Temple and Schur bounds for Ni₅ as a 5-site fragment of the triangular lattice

All 5 sites are Ni²⁺ (s = 1). H = Σ J Sᵢ·Sⱼ over 5 bonds (model values, cm⁻¹):
J = 20 on 1–3, 1–4, 3–4
J = 10 on 2–5, 4–5
Bound E(S), the lowest energy of total spin S, and find the ground state's spin.

Bounds are rounded outwards (lower ones down, upper ones up), and the squared elements w and the terms of Schur's sum are rounded up. Errors and differences come from the printed numbers.

With S(…) summing spins, H is H₀ = 20 S₁·S₄ + 20 S(1,4)·S₃ + 10 S₂·S₅ plus V = 10 S₄·S₅. If S(1,4), S(1,3,4) and S(2,5) have spins a, b and c, H₀ has Kambe's levels ε = 10 b(b+1) + 5 c(c+1) − 80. Also 10 S₄·S₅ ≥ −10×1×(1 + 1) = −20.

By Weyl, a sector's nth level is at least its nth ε − 20; ρ is this bound for n = 2. Its first Kambe state has ⟨H⟩ = η ≥ E, where each bond of V adds J × projection factors × the dot product of the groups it joins. V's squared elements w to other states follow from 6j symbols, and only nonzero ones are listed. Temple gives E ≥ η − Σw/(ρ − η) if η < ρ. The Schur complement gives E ≥ L if L < ρ and Σ w/(ε − 20 − L) ≤ η − L.

S = 0, 6 multiplets: (a, b, c) = (1, 0, 0) at ε = −80, (0, 1, 1) at −50, (1, 1, 1) at −50, (2, 1, 1) at −50, …
  η = −80 + 0 = −80, and ρ = −70.
  To (0, 1, 1) at −50: w = 10²×4/9 < 44.45
  To (1, 1, 1) at −50: w = 10²×1/3 < 33.34
  To (2, 1, 1) at −50: w = 10²×5/9 < 55.56
  Temple: E ≥ −80 − 133.35/10 ≥ −93.34.
  Schur: L = −87.59 works, as 44.45/17.59 + 33.34/17.59 + 55.56/17.59 ≤ 2.528 + 1.896 + 3.159 = 7.583 ≤ 7.59.

S = 1, 15 multiplets: (a, b, c) = (1, 0, 1) at ε = −70, (0, 1, 0) at −60, (1, 1, 0) at −60, (2, 1, 0) at −60, …
  η = −70 + 0 = −70, and ρ = −80.
  To (0, 1, 0) at −60: w = 10²×4/27 < 14.82
  To (1, 1, 0) at −60: w = 10²×1/9 < 11.12
  To (2, 1, 0) at −60: w = 10²×5/27 < 18.52
  To (0, 1, 1) at −50: w = 10²×1/9 < 11.12
  To (1, 1, 1) at −50: w = 10²×1/12 < 8.334
  To (2, 1, 1) at −50: w = 10²×5/36 < 13.89
  To (0, 1, 2) at −30: w = 10²×5/27 < 18.52
  To (1, 1, 2) at −30: w = 10²×5/36 < 13.89
  To (2, 1, 2) at −30: w = 10²×25/108 < 23.15
  Temple fails, as η ≥ ρ.
  Schur: L = −84.3 works, as 14.82/4.3 + 11.12/4.3 + 18.52/4.3 + 11.12/14.3 + 8.334/14.3 + 13.89/14.3 + 18.52/34.3 + 13.89/34.3 + 23.15/34.3 ≤ 3.447 + 2.587 + 4.307 + 0.778 + 0.583 + 0.972 + 0.54 + 0.405 + 0.675 = 14.294 ≤ 14.3.

S = 2, 15 multiplets: (a, b, c) = (1, 0, 2) at ε = −50, (0, 1, 1) at −50, (1, 1, 1) at −50, (2, 1, 1) at −50, …
  η = −50 + 0 = −50. The lowest ε is degenerate, so Weyl's E ≥ −70 stands.

Diagonalization certifies −84.5876 ≤ E(0) ≤ −84.5875. Errors from that upper end, relative to η − E ≈ −80 + 84.5875 = 4.5875, with Schur and Ritz keeping the lowest Kambe states exactly:
  Weyl: ≥ −100 (336%)
  Temple: ≥ −93.34 (191%)
  1 state: ≥ −87.59 (65%), ≤ −80 (100%)
  4 states: ≥ −84.5924 (0.11%), ≤ −84.517 (1.5%)

For other spins Weyl gives E(3) ≥ −50 from (0, 1, 2), E(4) ≥ −10 from (1, 2, 2), E(5) ≥ 50 from (2, 3, 2). So S = 0 is lowest, by between −84.3 + 84.5875 = 0.2875 and −70 + 84.5876 = 14.5876 cm⁻¹.